A lower bound from overlapping impurity models for a C₁₉H₁₃ radical with three hexagons and one heptagon in the Hubbard model

The molecule is C₁₉H₁₃, with the SMILES [CH]1c2ccccc2-c2ccccc2-c2ccccc21. Its 19 carbons, numbered in that order, have one π orbital each, and the 22 bonds are 1–2–…–19, 1–19, 2–7, 8–13 and 14–19. The Hamiltonian is H = −t Σ hᵢⱼ + U Σ nᵢ↑nᵢ↓, where hᵢⱼ = Σσ (c†ᵢσ cⱼσ + h.c.) hops along a bond. Here t = 1 and U = 2, so energies are in units of t.

We bound E₀, the lowest energy of this finite lattice model with 19 π electrons, by writing H as small impurity models plus free electrons.

Bounds are rounded outwards (lower ones down, upper ones up). Gaps and their percentages come from the printed numbers.

The Hückel levels are −2.491, −2.081, −1.972, −1.414, −1.326, −1.289, −1, −0.824, −0.719, 0.086, 0.610, 0.851, 1, 1.273, 1.335, 1.414, 1.855, 2.298 and 2.394, so 19 free electrons leave an open shell, with one in the orbital at 0.086. The best determinant found gives −16.792 and a matrix-product state of bond dimension 320 gives E₀ ≤ −17.937. The difference, 1.145, serves as the correlation energy.

Let P be the spin-summed density matrix of free electrons at a temperature τ. For τ = 0.5, the best of seven tried for single atoms, the chemical potential is 0.004 and the occupations, each rounded from its full value, are 1.99, 1.97, 1.96, 1.89, 1.87, 1.86, 1.76, 1.68, 1.62, 0.92, 0.46, 0.31, 0.24, 0.15, 0.13, 0.11, 0.05 and 0.02 (×2). In P, atom i is tied to just one other orbital, its bath fᵢ ∝ Σ Pᵢⱼcⱼ over j ≠ i. Since 2n↑n↓ = (n − 1)² + (n − 1), we take from H, for each atom, the two-orbital piece (nᵢ − 1)² − vΣσ(c†ᵢσfᵢσ + h.c.) + a(nᵢ − 1) + b(Σσ f†ᵢσfᵢσ − 1), with fᵢ normalized. What remains has no interaction, and the lowest energies of all the parts add up to a lower bound, although the fᵢ overlap. A piece's lowest energy is taken over all electron numbers. Below, fᵢ is row i of 100P, rounded and without its smallest entries, for the first of the equivalent atoms; v, a and b are tuned; and the slack is the piece's mean in the symmetry-averaged trial state less its bound.

atoms | fᵢ ∝ | v | a | b | energy ≥ | slack
1 | 51c₂ + 51c₁₉ − 7c₄ − 7c₁₇ − 6c₈ − 6c₁₃ − 5c₆ − 5c₁₅ | 0.41 | −0.23 | −0.19 | −0.4607 | 0.162
2, 19 | 51c₁ + 51c₃ + 46c₇ − 15c₅ − 7c₁₈ − 6c₉ − 6c₁₄ − 5c₁₃ + 3c₁₆ | 0.58 | −0.08 | −0.11 | −0.7634 | 0.065
3, 18 | 58c₄ + 51c₂ − 17c₆ − 7c₁₉ − 4c₈ | 0.49 | −0.13 | −0.13 | −0.6002 | 0.077
4, 17 | 58c₃ + 57c₅ − 15c₇ − 7c₁ + 3c₉ + 3c₁₃ | 0.47 | −0.09 | −0.1 | −0.5648 | 0.054
5, 16 | 58c₆ + 57c₄ − 15c₂ − 6c₈ + 3c₁₉ | 0.53 | −0.18 | −0.18 | −0.6721 | 0.070
6, 15 | 58c₅ + 53c₇ − 17c₃ − 8c₉ − 6c₁₃ − 5c₁ + 3c₁₁ | 0.47 | −0.1 | −0.07 | −0.5649 | 0.054
7, 14 | 53c₆ + 46c₂ + 44c₈ − 15c₄ − 6c₁₀ − 6c₁₉ − 5c₁₄ − 4c₁₂ | 0.5 | −0.2 | −0.2 | −0.6181 | 0.093
8, 13 | 53c₉ + 47c₁₃ + 44c₇ − 15c₁₁ − 6c₁ − 6c₅ − 6c₁₅ − 5c₁₉ − 4c₃ + 3c₁₇ | 0.49 | −0.16 | −0.16 | −0.6002 | 0.076
9, 12 | 58c₁₀ + 53c₈ − 17c₁₂ − 8c₆ − 6c₂ − 4c₁₄ + 3c₄ | 0.5 | −0.11 | −0.11 | −0.6181 | 0.053
10, 11 | 58c₉ + 57c₁₁ − 15c₁₃ − 6c₇ + 3c₁₅ | 0.48 | −0.12 | −0.14 | −0.5825 | 0.059

The 19 pieces add up to at least −11.6293. H's one-body matrix less theirs has eigenvalues e = −0.998, −0.557, −0.475, −0.030, −0.011, 0.009, 0.174, 0.180 (twice), 0.182, 0.183, 0.224, 0.285, 0.552, 0.604, 0.646, 0.998, 1.438 and 1.580, and the remainder is Σ e(n − 1) over those orbitals. With 19 electrons Σ e(n − 1) is at least −8.038, so E₀ ≥ −8.038 − 11.6293 = −19.6673. The 19 pieces' slacks add up to 1.364, which is 79% of the 1.7303 between this and the upper bound.

With P unrounded, τ sets how far the baths reach. A piece can also be a bond with its baths (orthogonalized to it and each other), any one-body terms and tuned shares of U. Each bound is found and verified in about 0.2 s for atoms and 1.1 s for bonds, and gaps are shares of the correlation energy.

τ | neighbours' share of Σ Pᵢⱼ², i ≠ j | E₀ ≥ from 19 atoms | gap | E₀ ≥ from 22 bonds | gap
0.1 | 88% | −19.947 | 176% | −18.937 | 87%
0.2 | 89% | −19.879 | 170% | −18.909 | 85%
0.3 | 91% | −19.753 | 159% | −18.828 | 78%
0.5 | 95% | −19.635 | 148% | −18.713 | 68%
0.7 | 97% | −19.715 | 155% | −18.691 | 66%
1 | 99% | −19.938 | 175% | −18.752 | 71%
2 | 99.9% | −20.363 | 212% | −18.931 | 87%

Without baths, the bounds and gaps are −26.142 (717%) for atoms, −23.942 (524%) for bonds, −21.114 (277%) for triples and −19.486 (135%) for connected sets of four. At best, −18.691 ≤ E₀ ≤ −17.937. At other U, the best of those temperatures give:

U | best determinant | E₀ ≤ | τ | E₀ ≥ from atoms | gap | τ | E₀ ≥ from bonds | gap
1 | −21.447 | −21.731 | 0.3 | −22.492 | 268% | 0.3 | −22.125 | 139%
4 | −9.859 | −12.284 | 1 | −15.292 | 124% | 1 | −13.433 | 47%
8 | −5.162 | −6.901 | 2 | −9.918 | 173% | 2 | −7.914 | 58%